The one-dimensional soft-Coulomb model of H–He–H

Four electrons on a continuous line repel by w(r) = 1/√(r² + 0.5625), in atomic units. Fixed nuclei of charges 1, 2 and 1 at x = −3, −1 and 3 attract each with v(x) = −1/√((x + 3)² + 0.5625) − 2/√((x + 1)² + 0.5625) − 1/√((x − 3)² + 0.5625). E is the lowest singlet. Nuclear repulsion is not included.

Bounds, including those on v and orbital energies, are rounded outwards (lower ones down, upper ones up). Gaps come from the printed numbers.

Cutting the line at ±12 with Neumann conditions can only lower E, and v ≥ −0.359 outside. With one, two, three or four electrons out there, their repulsion dropped and the rest bounded as below, the energy is at least −5.551 − 0.359 = −5.910, −4.502 − 2 × 0.359 = −5.220, −2.690 − 3 × 0.359 = −3.767 or −4 × 0.359 = −1.436. So a lower bound for |x| < 12 holds on the whole line, up to −5.910.

At the nuclei, v(−3) = −4/3 − 2/√4.5625 − 1/√36.5625 = −2.435, v(−1) = −1/√4.5625 − 8/3 − 1/√16.5625 = −3.381 and v(3) = −1/√36.5625 − 2/√16.5625 − 4/3 = −1.990. Inside the cuts, orbitals 1 to 5 have energies of at least −2.690, −1.906, −1.573, −1.263, −0.900. Dropping w gives E ≥ −2 × 2.690 − 2 × 1.906 = −9.192.

A preliminary trial state gives E ≤ −6.09. Bazley's inequality w ≥ P[P(w + c)⁻¹P]⁻¹P − c holds for any projection P and shift c > 0. If P keeps the orbital products with energy under the cutoff −6.09 + 6c, all others stay at or above −6.09, and a finite matrix gives the bound. Projected singly, the pairs in the orbitals (1,1,2,2), even or odd under exchange, would trade means for harmonic means:
pair | number | ⟨w⟩ | 1/⟨1/(w + 0.1)⟩ − 0.1
(1,1) even | 1 | 0.938 | 0.836
(1,2) odd | 3 | 0.670 − 0.133 ≈ 0.537 | 0.477
(1,2) even | 1 | 0.670 + 0.133 ≈ 0.803 | 0.670
(2,2) even | 1 | 0.698 | 0.520
First order is about −9.192 + 0.938 + 3 × 0.537 + 0.803 + 0.698 ≈ −5.142. The cutoff −5.49 keeps 242 singlets and gives −6.131. The best trial state's main configurations in the first eight orbitals have these uncertified weights.
orbitals | energy | in that matrix's lowest state | in the best trial state
(1,1,2,3) | −2 × 2.690 − 1.906 − 1.573 = −8.859 | 0.5703 | 0.5653
(1,1,2,4) | −2 × 2.690 − 1.906 − 1.263 = −8.549 | 0.1601 | 0.1582
(1,1,2,2) | −2 × 2.690 − 2 × 1.906 = −9.192 | 0.0672 | 0.0669
(1,1,3,5) | −2 × 2.690 − 1.573 − 0.900 = −7.853 | 0.0450 | 0.0460
(1,1,3,4) | −2 × 2.690 − 1.573 − 1.263 = −8.216 | 0.0445 | 0.0450
(1,1,3,3) | −2 × 2.690 − 2 × 1.573 = −8.526 | 0.0262 | 0.0238
(1,1,4,4) | −2 × 2.690 − 2 × 1.263 = −7.906 | 0.0169 | 0.0167
all others | – | 0.0698 | 0.0781

Rayleigh–Ritz with walls at ±12 gives upper bounds, and gaps are relative to w's effect, 3.09.
c | cutoff | Neumann states | lower | upper | gap | time
0.1 | −5.49 | 242 | −6.131 | −6.102 | 0.94% | 0.18 s
0.3 | −4.29 | 745 | −6.117 | −6.105 | 0.39% | 0.56 s
So −6.117 ≤ E ≤ −6.105. Removing electrons in turn (the least spin is lowest, by Lieb–Mattis) leaves [H–He–H]⁺ in [−5.5485, −5.5453], costing 0.5565 to 0.5717, then [H–He–H]²⁺ in [−4.50105, −4.50102], costing 1.04425 to 1.04748, then [H–He–H]³⁺ in [−2.68990, −2.68989], costing 1.81112 to 1.81116.

Moving the three nuclei gives:
spacings | nuclear repulsion | that plus E
1, 3 | 2w(1) + 2w(3) + w(4) = 2.4925 | [−4.368, −4.354]
1.5, 3.5 | 2w(1.5) + 2w(3.5) + w(5) = 1.9491 | [−4.489, −4.477]
2, 4 | 2w(2) + 2w(4) + w(6) = 1.5931 | [−4.524, −4.511]
2.5, 4.5 | 2w(2.5) + 2w(4.5) + w(7) = 1.3467 | [−4.546, −4.529]
3.5, 5.5 | 2w(3.5) + 2w(5.5) + w(9) = 1.0298 | [−4.568, −4.549]
The total falls at each step outwards.